Confining the equilibrium size of ¹Σ⁺ in two electrons on charges 3/4, 1/2 and 1/2 (line)

Two electrons move in the continuum around fixed point charges: X(1), X(2) and X(3) lie on a line in that order, with spacing R. In atomic units Ĥ = h₁ + h₂ + 1/r₁₂ + C/R, with h = −∇²/2 − (3/4)/r_X(1) − (1/2)/r_X(2) − (1/2)/r_X(3). Here C/R is the centres' exact repulsion, so C is (1/4)/1 + (3/8)/1 + (3/8)/2 = 0.8125. The point group is C∞v, of whose rotations about the z axis only multiples of 45° are used to sort the states. E(R) is the lowest level in ¹Σ⁺ (totally symmetric). Where is its minimum, with the shape held fixed?

Bounds are rounded outwards (lower ones down, upper ones up), and each chord's constant term comes from its rounded slope. Gaps and percentages come from the printed numbers, and the gaps are rounded up.

At each size, h is replaced by certified lower bounds on its levels, and 1/r₁₂ by the smaller (Q r₁₂ Q)⁻¹ on a set Q of orbital pairs. That is Bazley's lower bound on E, and it also gives a ρ below the next level. A normalized ψ of K correlated Gaussians gives the upper bound λ, with residual r = (Ĥ − λ)ψ. For a shift c that makes Ĥ + c positive, (Ĥ − E)(Ĥ − ρ)/(Ĥ + c) ≥ 0. This weighted form of Temple's inequality puts E within the gap μ(ρ + c)/(ρ − λ) of λ, for a certified μ ≥ ⟨r|(Ĥ + c)⁻¹|r⟩, rounded up far enough to cover the rounding of λ. An uncertified scan with a small basis locates the well and guides the choice of sizes. At R = 1.55, where ρ = −0.401 and c = 1.986:

K | λ | weighted gap
8 | −0.595 | 0.0157·1.585/0.194 ≤ 0.129
16 | −0.6010 | 0.00356·1.585/0.2000 ≤ 0.0283
32 | −0.60229 | 0.000692·1.585/0.20129 ≤ 0.00545
64 | −0.602527 | 8.64×10⁻⁵·1.585/0.201527 ≤ 0.000680
128 | −0.6025566 | 7.50×10⁻⁶·1.585/0.2015566 ≤ 0.0000590
256 | −0.60255900 | 8.12×10⁻⁷·1.585/0.20155900 ≤ 0.00000639

The well's lowest upper bound is U = −0.60255900, at R = 1.55. Other sizes, each with its own c, can do with fewer Gaussians where they lie well above that:

R | Bazley | ρ | K | λ | weighted gap | best lower bound L | seconds
0.8 | −0.4806 | −0.178 | 32 | −0.46358 | 0.000444·2.507/0.28558 ≤ 0.00390 | −0.46748 | 7.5
1.27 | −0.6053 | −0.366 | 64 | −0.592844 | 7.68×10⁻⁵·1.765/0.226844 ≤ 0.000598 | −0.593442 | 10
1.46 | −0.6128 | −0.392 | 128 | −0.6017259 | 7.56×10⁻⁶·1.642/0.2097259 ≤ 0.0000592 | −0.6017851 | 18
1.522 | −0.6129 | −0.399 | 256 | −0.60247463 | 7.64×10⁻⁷·1.598/0.20347463 ≤ 0.00000601 | −0.60248064 | 47
1.541 | −0.6127 | −0.400 | 256 | −0.60254754 | 8.93×10⁻⁷·1.603/0.20254754 ≤ 0.00000707 | −0.60255461 | 48
1.55 | −0.6125 | −0.401 | 256 | −0.60255900 | 8.12×10⁻⁷·1.585/0.20155900 ≤ 0.00000639 | −0.60256539 | 47
1.565 | −0.6125 | −0.402 | 256 | −0.60254647 | 8.43×10⁻⁷·1.589/0.20054647 ≤ 0.00000668 | −0.60255315 | 45
1.587 | −0.6122 | −0.405 | 256 | −0.60246018 | 7.38×10⁻⁷·1.574/0.19746018 ≤ 0.00000589 | −0.60246607 | 42
1.66 | −0.6115 | −0.409 | 128 | −0.6016556 | 7.60×10⁻⁶·1.532/0.1926556 ≤ 0.0000605 | −0.6017161 | 16
1.9 | −0.6034 | −0.419 | 64 | −0.595025 | 9.30×10⁻⁵·1.444/0.176025 ≤ 0.000763 | −0.595788 | 10
2.8 | −0.5589 | −0.420 | 32 | −0.55425 | 0.000876·1.32/0.13425 ≤ 0.00862 | −0.5589 | 6.8
6 | −0.4735 | −0.422 | 8 | −0.4666 | 0.00993·1.313/0.0446 ≤ 0.2924 | −0.4735 | 5.6
13 | −0.4313 | −0.422 | 8 | −0.4292 | 0.00255·1.366/0.0072 ≤ 0.4838 | −0.4313 | 7.5
27 | −0.4200 | −0.416 | 8 | −0.4165 | 0.00250·1.424/0.0005 ≤ 7.1200 | −0.4200 | 18
55 | −0.4121 | −0.411 | 8 | −0.4106 | no bound | −0.4121 | 14

Scaling lengths by R turns R²Ĥ into a kinetic energy plus R times a fixed potential, so R²E is concave and lies above its chords. Between sizes a and b, R²(E − U) is therefore at least its own chord less |U|(R − a)(b − R). Give each size with L > U the reach w = R√((L − U)/|U|), rounded down. By Cauchy–Schwarz, E stays above U between two sizes whose reaches add up to more than the step between them:

R | L − U | w | w + next w, against the step
0.8 | 0.13507900 | 0.378 | 0.534 > 0.47
1.27 | 0.00911700 | 0.156 | 0.2083 > 0.19
1.46 | 0.00077390 | 0.0523 | 0.0696 > 0.062
1.522 | 0.00007836 | 0.0173 | 0.02145 > 0.019
1.541 | 0.00000439 | 0.00415 | —
1.55 | −0.00000639 | no reach | —
1.565 | 0.00000585 | 0.00487 | 0.02457 > 0.022
1.587 | 0.00009293 | 0.0197 | 0.0817 > 0.073
1.66 | 0.00084290 | 0.062 | 0.263 > 0.24
1.9 | 0.00677100 | 0.201 | 0.954 > 0.9
2.8 | 0.04365900 | 0.753 | 3.523 > 3.2
6 | 0.12905900 | 2.77 | 9.7 > 7
13 | 0.17125900 | 6.93 | 21.73 > 14
27 | 0.18255900 | 14.8 | 45.7 > 28
55 | 0.19045900 | 30.9 | —

For small R, uniting the centres and dropping the electrons' repulsion (1s², charge 7/4) gives E ≥ −3.0625 + 0.8125/R, which is at least −0.36 up to R = 0.3. Its reach there is 0.19, and 0.568 > 0.5 joins it to R = 0.8. For large R, the lowest level of h is above −0.2949 at R = 55 and never falls on stretching (Lieb and Simon), so from there on E ≥ −0.5898 > U. Over all R, then, E is lowest between R = 1.541 and 1.565 (±0.77%). The chords there, rounded down to R²E ≥ 1.44366630 − 1.86537397R and 1.45857522 − 1.87499263R, keep E above −0.6025666 and −0.6025739, so that minimum is in [−0.6025739, −0.60255900]. The minimum is between 0.19630900 and 0.1963239 below separated centres with one 1s electron on a charge 3/4 and one 1s electron on a charge 1/2 (−9/32 − 1/8 = −0.40625), a depth known to ±0.0038%. Other ways of breaking up, or of changing shape, may lie lower. Bazley's bounds alone first exceed U at R = 0.8 and 2.8, going outwards.